Bounds on CHeH⁷⁺ (line with spacings R and 3R/2, R = 0.8 bohr) carried over from other molecules

Two electrons move in the continuum around fixed nuclei: He, H and C lie on a line in that order, with spacings R and 3R/2, where R = 0.8. In atomic units Ĥ = h₁ + h₂ + 1/r₁₂, with h = −∇²/2 − 2/r_He − 1/r_H − 6/r_C. Energies omit the nuclear repulsion, 2/0.8 + 6/1.2 + 12/2 = 13.5. The point group is C∞v, of whose rotations about the z axis only multiples of 45° are used to sort the states. How well do certified results for other charges and sizes bound the energy E of its lowest singlet and triplet, with no new integral?

Bounds are rounded outwards (lower ones down, upper ones up), with L/κ and its weighted sum rounded down and the cost of missing charge up. Percentages come from the printed numbers.

Let another molecule have the certified lower bound L, and fit on some of these centres when enlarged κ times. Scaling gives κT − ΣZ/r + 1/r₁₂ ≥ L/κ with its charges Z, where T is the kinetic energy. From a library of solved molecules of comparable charge and size, a linear program picks some, with weights w that use no more repulsion than Ĥ has (Σw ≤ 1), and leave a share t = 1 − Σwκ ≥ 0 of T. If charges totalling z are missing once w is rounded down, they and tT are bounded like a hydrogenic atom, which costs z²/t for singlets and 5z²/(8t) for triplets. Then E is at least Σ wL/κ less that cost. Each row names a molecule, its charges and the centres that it is put on, and κ is the first two centres' distance here over that in the molecule (rounded up if irrational). The linear program is run with molecules of up to two and then three centres, and a run is left out if it closes under a tenth of the remaining gap to the direct upper bound below.

singlets of diatomics | L | κ | Z at He | Z at H | Z at C | L/κ | w
BLi⁶⁺ (5, 3) on C, He | −24.434 | 2/2.5 = 0.8 | 3 | 0 | 5 | −30.543 | 7/12
NH⁶⁺ (7, 1) on C, H | −46.785 | 1.2/1 = 1.2 | 0 | 1 | 7 | −38.988 | 0.2
NC¹¹⁺ (7, 6) on C, H | −56.939 | 1.2/1 = 1.2 | 0 | 6 | 7 | −47.450 | 2/15
FLi¹⁰⁺ (9, 3) on C, He | −80.335 | 2/1.25 = 1.6 | 3 | 0 | 9 | −50.210 | 1/12
weighted sum |  | 1 | 2 | 1 | 6 | −36.1252 | 1

No charge is missing, so E ≥ −36.1252. From above, the library's best singlet trial function for this shape, that of BeH₂⁴⁺ (1, 1, 4) on He, H, C, with κ = 0.64, has T ≤ 13.642, 1/r₁₂ ≤ 2.189 and Σ1/r ≥ 0.642 at He, 1.073 at H and 7.370 at C, so E ≤ 13.642/0.64² + (2.189 − 2·0.642 − 1.073 − 6·7.370)/0.64 ≤ −36.050.

triplets of diatomics | L | κ | Z at He | Z at H | Z at C | L/κ | w
NeB¹³⁺ (10, 5) on C, He | −76.907 | 2/1 = 2 | 5 | 0 | 10 | −38.454 | 0.118
BHe⁵⁺ (5, 2) on C, He | −17.010 | 2/2.5 = 0.8 | 2 | 0 | 5 | −21.263 | 0.554
BLi⁶⁺ (5, 3) on C, He | −19.815 | 2/2.5 = 0.8 | 3 | 0 | 5 | −24.769 | 0.1
CBe⁸⁺ (6, 4) on C, H | −33.279 | 1.2/1.25 = 0.96 | 0 | 4 | 6 | −34.666 | 0.136
OB¹¹⁺ (8, 5) on C, H | −56.676 | 1.2/1 = 1.2 | 0 | 5 | 8 | −47.230 | 0.09
weighted sum |  | 0.99776 | 1.998 | 0.994 | 5.986 | −27.7595 | 0.998

With z = 0.002 + 0.006 + 0.014 and t = 0.00224, E ≥ −27.7595 − 0.1351 = −27.8946.

triplets of up to three centres | L | κ | Z at He | Z at H | Z at C | L/κ | w
BHeH⁶⁺ (1, 2, 5) on He, H, C | −19.874 | 0.8/1 = 0.8 | 1 | 2 | 5 | −24.843 | 0.25
BHeH⁶⁺ (2, 1, 5) on He, H, C | −18.923 | 0.8/1 = 0.8 | 2 | 1 | 5 | −23.654 | 0.5
FLi¹⁰⁺ (9, 3) on C, He | −55.059 | 2/1.25 = 1.6 | 3 | 0 | 9 | −34.412 | 0.25
weighted sum |  | 1 | 2 | 1 | 6 | −26.6408 | 1

No charge is missing, so E ≥ −26.6408. From above, the library's best triplet trial function for this shape, that of BeH₂⁴⁺ (1, 1, 4) on He, H, C, with κ = 0.64, has T ≤ 9.177, 1/r₁₂ ≤ 0.583 and Σ1/r ≥ 1.061 at He, 1.811 at H and 4.624 at C, so E ≤ 9.177/0.64² + (0.583 − 2·1.061 − 1.811 − 6·4.624)/0.64 ≤ −26.179.

Solving this system directly shows the losses. In brackets is each bound's distance from the direct upper bound, relative to the ionization energy (the ion's ground energy, from a separate trial function, less this level's upper bound: −19.836 + 36.079 = 16.243 for ¹Σ⁺, −19.836 + 26.321 = 6.485 for ³Σ⁺):

spin | direct enclosure | direct, without electron repulsion | carried lower bounds | carried upper bound
singlet | [−36.0799320, −36.0799195] | −39.676 (22%) | −36.1252 (0.28%) | −36.050 (0.18%)
triplet | [−26.321956, −26.321280] | −27.267 (15%) | −27.8946 (24%), −26.6408 (4.9%) | −26.179 (2.2%)

The carried bounds alone put the triplet at least 9.4092 above the singlet.